Ten quantum particles joined as a tree with seven leaves: bounds from springs

Ten distinguishable particles of mass 1 move in the two-dimensional continuum at zero total momentum. They are bonded along 1–2, 1–3, 2–4, 2–6, 2–7, 2–8, 2–9, 2–10, 4–5, and H = Σpᵢ²/2mᵢ + Σ_bonds v(r), with ħ = 1. Bound the ground-state energy E for v = −1/r and v = r^(3/2).

Bounds are rounded outwards (lower ones down, upper ones up), and the constants in their formulas in the safe direction. Percentages come from the printed numbers.

If the kinetic energy is at least Σap², with each p conjugate to its bond, then E is at least the sum of the lowest levels e(a) of ap² + v. The naive split divides each particle's 1/2m equally among its bonds. Any springs kr²/2 on the bonds give a split that wastes nothing: if their ground state has ⟨r²⟩ = D on a bond, then a = kD²/2 and p = Σₗ⟨rₗ·r⟩pₗ/⟨r²⟩ (optimized Hall–Post). In the tables D, a and e are rounded down in turn, and sums count each bond of a row. For k = 1 the normal modes' z = ω² solve (z − 1)⁴(z² − 3z + 1)(z³ − 11z² + 25z − 10) = 0, and are 0.382, 0.509, 1, 1, 1, 1, 2.44, 2.62, 8.05, so Σω = ΣD ≈ 11.35.
bonds | naive a | D | a
1–2, 2–4 | 1/4 + 1/14 = 9/28 | 1.176855 | 0.692493
1–3, 4–5 | 1/4 + 1/2 = 3/4 | 1.350228 | 0.911557
2–6, 2–7, 2–8, 2–9, 2–10 | 1/14 + 1/2 = 4/7 | 1.259012 | 0.792555

For v = −1/r, scaling gives e(a) = −1/a. The best springs obey k ∝ 1/D^(3/2), solved by iteration (0.1 s) and rounded.
bond | naive e | e at k = 1 | tuned k | D | a | e
1–2 (×2) | −3.1112 | −1.4441 | 1 | 1.2075 | 0.7290 | −1.3718
1–3 (×2) | −1.3334 | −1.0971 | 0.57 | 1.7577 | 0.8805 | −1.1358
2–6 (×5) | −1.7500 | −1.2618 | 0.79 | 1.4114 | 0.7868 | −1.2710
Summing over bonds gives E ≥ −17.6392 (naive), −11.3914 (k = 1) and −11.3702 (tuned k). Parabolas α + 0.323 kr²/2 that touch v lie above it, so envelope theory gives Σα + Σω ≤ −8.5220 + 9.9942 × √0.323, and E ≤ −2.8419. A Gaussian with variances sD has ⟨H⟩ ≤ 2.4986/s − 9.4464/√s, so E ≤ −8.9284 at s = 0.28. Write it as exp(−ρ²/4s). Any function of this hyperradius ρ sees at most −0.55525∇² − 38.380/ρ in 18 dimensions, the operator that reproduces those terms, so E ≤ −9.1795. On a tree, a product of two-body ground states has no cross terms, so E ≤ 9 e(1) ≤ −9.0000.
Thus −11.3702 ≤ E ≤ −9.1795. Relative to the best upper bound, the three splits fall short by 92%, 24% and 24%, and the envelope misses by 69%. Tuning the springs closes under 1% of the gap left at k = 1.

For v = r^(3/2), scaling gives e(a) ≥ 1.88446 a^(3/7). The best springs obey k ∝ 1/D^(1/4), solved by iteration (0.1 s) and rounded.
bond | naive e | e at k = 1 | tuned k | D | a | e
1–2 (×2) | 1.158 | 1.609880 | 1 | 1.179320 | 0.695397 | 1.612769
1–3 (×2) | 1.665 | 1.811137 | 0.96 | 1.376500 | 0.909481 | 1.809368
2–6 (×5) | 1.482 | 1.705743 | 0.98 | 1.271412 | 0.792079 | 1.705304
Summing over bonds gives E ≥ 13.056 (naive), 15.370749 (k = 1) and 15.370794 (tuned k). Parabolas α + 1.52 kr²/2 that touch v lie above it, so envelope theory gives Σα + Σω ≤ 2.301 + 11.232 × √1.52, and E ≤ 16.149. A Gaussian with variances sD has ⟨H⟩ ≤ 2.80787/s + 16.6804 s^(3/4), so E ≤ 15.387 at s = 0.426. Functions of its hyperradius see at most −0.623972∇² + 1.92856 ρ^(3/2) in 18 dimensions, so E ≤ 15.384. On a tree, a product of two-body ground states has no cross terms, so E ≤ 9 e(1) ≤ 16.961, as e(1) ≤ 1.88447.
Thus 15.370794 ≤ E ≤ 15.384. Relative to the best upper bound, the three splits fall short by 15%, 0.086% and 0.086%, and the envelope misses by 5.0%. Tuning the springs closes under 1% of the gap left at k = 1.